Grand potential of free fermions on the bisected hexagonal lattice at T = 1/2

The infinite bisected hexagonal lattice has sites A to F in each cell (r₁,r₂). The bonds are A–B, A–C, A–E, A–E(0,−1), A–E(1,−1), A–F(0,−1), B–D(−1,0), B–E, B–E(0,−1), C–D, C–E, C–E(1,−1), D–E, D–E(1,0), D–E(1,−1), D–F, E–F, E–F(−1,0) and their translates, where a bare letter means cell 0. Spinless fermions hop with the one-particle matrix h, whose elements are −1 on every bond, with site energies −1 on A, B, C, D, F and 1 on E measured from the chemical potential. With Boltzmann's constant 1, bound W = −1/3 − T ln 2 − Ω, where Ω is the grand potential per site.

Bounds are rounded outwards (lower ones down, upper ones up), and the gaps between them come from the printed numbers.

Over h's eigenvalues ε, Ω = ⟨ε⟩/2 − T⟨ln 2cosh(ε/2T)⟩. So W is the mean of g(x) = (1/2) ln cosh(√x) over the spectrum of x = h². As a sum of T ln(1 + x/ν²) over Matsubara frequencies ν, g has derivatives of alternating sign. The absolute entries of h map the site weights (4, 3, 3, 4, 6, 3) to (31, 23, 23, 31, 48, 23), at most 8 times as much, so x ≤ 64.

Summing the squares in a row of hᵏ gives the diagonal of h²ᵏ.
At A and D, h²: 7×1² = 7; h⁴: 7² + 3×4² + 3×3² + 3×2² + 21×1² = 157; h⁶: 3×26² + 25² + 3×18² + 3×13² + 9×7² + 15×5² + 6×3² + 9×1² = 5011.
At B, C and F, h²: 5×1² = 5; h⁴: 5² + 2×4² + 6×2² + 16×1² = 97.
At E, h²: 13×1² = 13; h⁴: 13² + 6×3² + 12×2² + 6×1² = 277; h⁶: 6×26² + 6×22² + 11² + 6×9² + 6×7² + 6×5² + 30×3² = 8281.

For k = 0, 1, …, the moments mₖ = ⟨xᵏ⟩ begin 1, 7, 147, 4549, 166723, 6662837, 279956989, 12146743203. The means of (64 − x)xᵏ begin 57, 301, 4859, 124413, 4007435, 146464579.

A Gauss, Radau or Lobatto rule replaces the spectrum by a few weighted nodes with the same moments up to order K, fixing none, one or both ends of x's range as nodes. The others are the roots of a polynomial that is orthogonal under the weight which vanishes at those ends. The rule integrates a Hermite interpolant of g, whose remainder has one sign, so rules with a node at 0 give lower bounds and the others upper bounds.
K = 1: Lobatto gives (57/64) g(0) + (7/64) g(64), so W ≥ 0.399.
   Gauss gives g(7), so W ≤ 0.979.
K = 2: Radau gives (2/3) g(0) + (1/3) g(21), so W ≥ 0.648.
   Radau gives 0.9707 g(301/57) + (98/3347) g(64) ≈ 0.784 + 0.107, so W ≤ 0.891.
K = 3: Lobatto gives 0.5993 g(0) + 0.3896 g(113/7) + 0.01110 g(64) ≈ 0 + 0.6477 + 0.0406, so W ≥ 0.688.
   Gauss, from the roots of 49x² − 1760x + 5117, gives 0.8710 g(3.191) + 0.12896 g(32.728) ≈ 0.4881 + 0.3242, so W ≤ 0.813.
K = 4: Radau, from the roots of 5117x² − 249179x + 1907440, gives 0.4799 g(0) + 0.4509 g(9.513) + 0.06916 g(39.18) ≈ 0 + 0.5396 + 0.1925, so W ≥ 0.732.
   Radau, from the roots of 93181x² − 2814491x + 6919216, gives 0.8331 g(2.700) + 0.1625 g(27.50) + 0.004391 g(64) ≈ 0.411 + 0.370 + 0.016, so W ≤ 0.797.
K = 5: Lobatto, from the roots of 432451x² − 18803599x + 124797878, gives 0.4451 g(0) + 0.4659 g(8.173) + 0.08727 g(35.31) + 0.001730 g(64) ≈ 0 + 0.505 + 0.229 + 0.006, so W ≥ 0.740.
   Gauss, from the roots of 457693x³ − 28161883x² + 381593840x − 613405536, gives 0.7344 g(1.853) + 0.22113 g(16.91) + 0.044426 g(42.77) ≈ 0.269 + 0.378 + 0.130, so W ≤ 0.777.

Gaps are relative to the last row's midpoint, W ≈ 0.763, and some odd K are skipped.
K | W ≥ | W ≤ | gap/W
6 | 0.752 | 0.773 | 2.8%
7 | 0.755 | 0.768 | 1.7%
8 | 0.7591 | 0.7659 | 0.89%
10 | 0.7613 | 0.7636 | 0.30%
12 | 0.76215 | 0.76295 | 0.10%
14 | 0.76239 | 0.76270 | 0.041%
16 | 0.76246 | 0.76258 | 0.016%
18 | 0.762492 | 0.762533 | 0.0054%
20 | 0.762501 | 0.762517 | 0.0021%
These rules and 20 exact moments took 0.5 s. The high-temperature series begins 7/4 − 49/8 + 4549/90 − 2834291/5040 ≈ −516.2, with growing terms. Over a range of T, K = 8 gives:
T | W ≥ | W ≤
2 | 0.371787 | 0.371788
1 | 0.57627 | 0.57650
1/2 | 0.7591 | 0.7659
1/4 | 0.876 | 0.908
1/8 | 0.937 | 0.992

Now reverse the hopping's sign on the A–E(0,−1) bonds.
At A, h²: 7×1² = 7; h⁴: 7² + 4² + 3² + 5×2² + 23×1² = 117; h⁶: 2×22² + 18² + 17² + 2×14² + 13² + 10² + 2×7² + 10×5² + 5×3² + 24×1² = 2659.
At B and F, h²: 5×1² = 5; h⁴: 5² + 4² + 6×2² + 16×1² = 81.
At C, h²: 5×1² = 5; h⁴: 5² + 2×4² + 6×2² + 16×1² = 97; h⁶: 2×22² + 2×18² + 17² + 4×8² + 11×5² + 5×3² + 20×1² = 2501.
At D, h²: 7×1² = 7; h⁴: 7² + 3×4² + 3² + 3×2² + 23×1² = 141; h⁶: 25² + 3×22² + 18² + 2×16² + 13² + 4×7² + 18×5² + 4×3² + 15×1² = 3779.
At E, h²: 13×1² = 13; h⁴: 13² + 2×3² + 10×2² + 10×1² = 237; h⁶: 7×22² + 2×20² + 2×18² + 10² + 4×7² + 5×5² + 17×3² + 23×1² = 5433.
The moments become 1, 7, 377/3, 3061, 261449/3, 8129711/3, …, first differing at m₂. With the same K for both models, it takes K = 7 to prove that this lowers Ω, by W ≥ 0.771 against the old bound, W ≤ 0.768.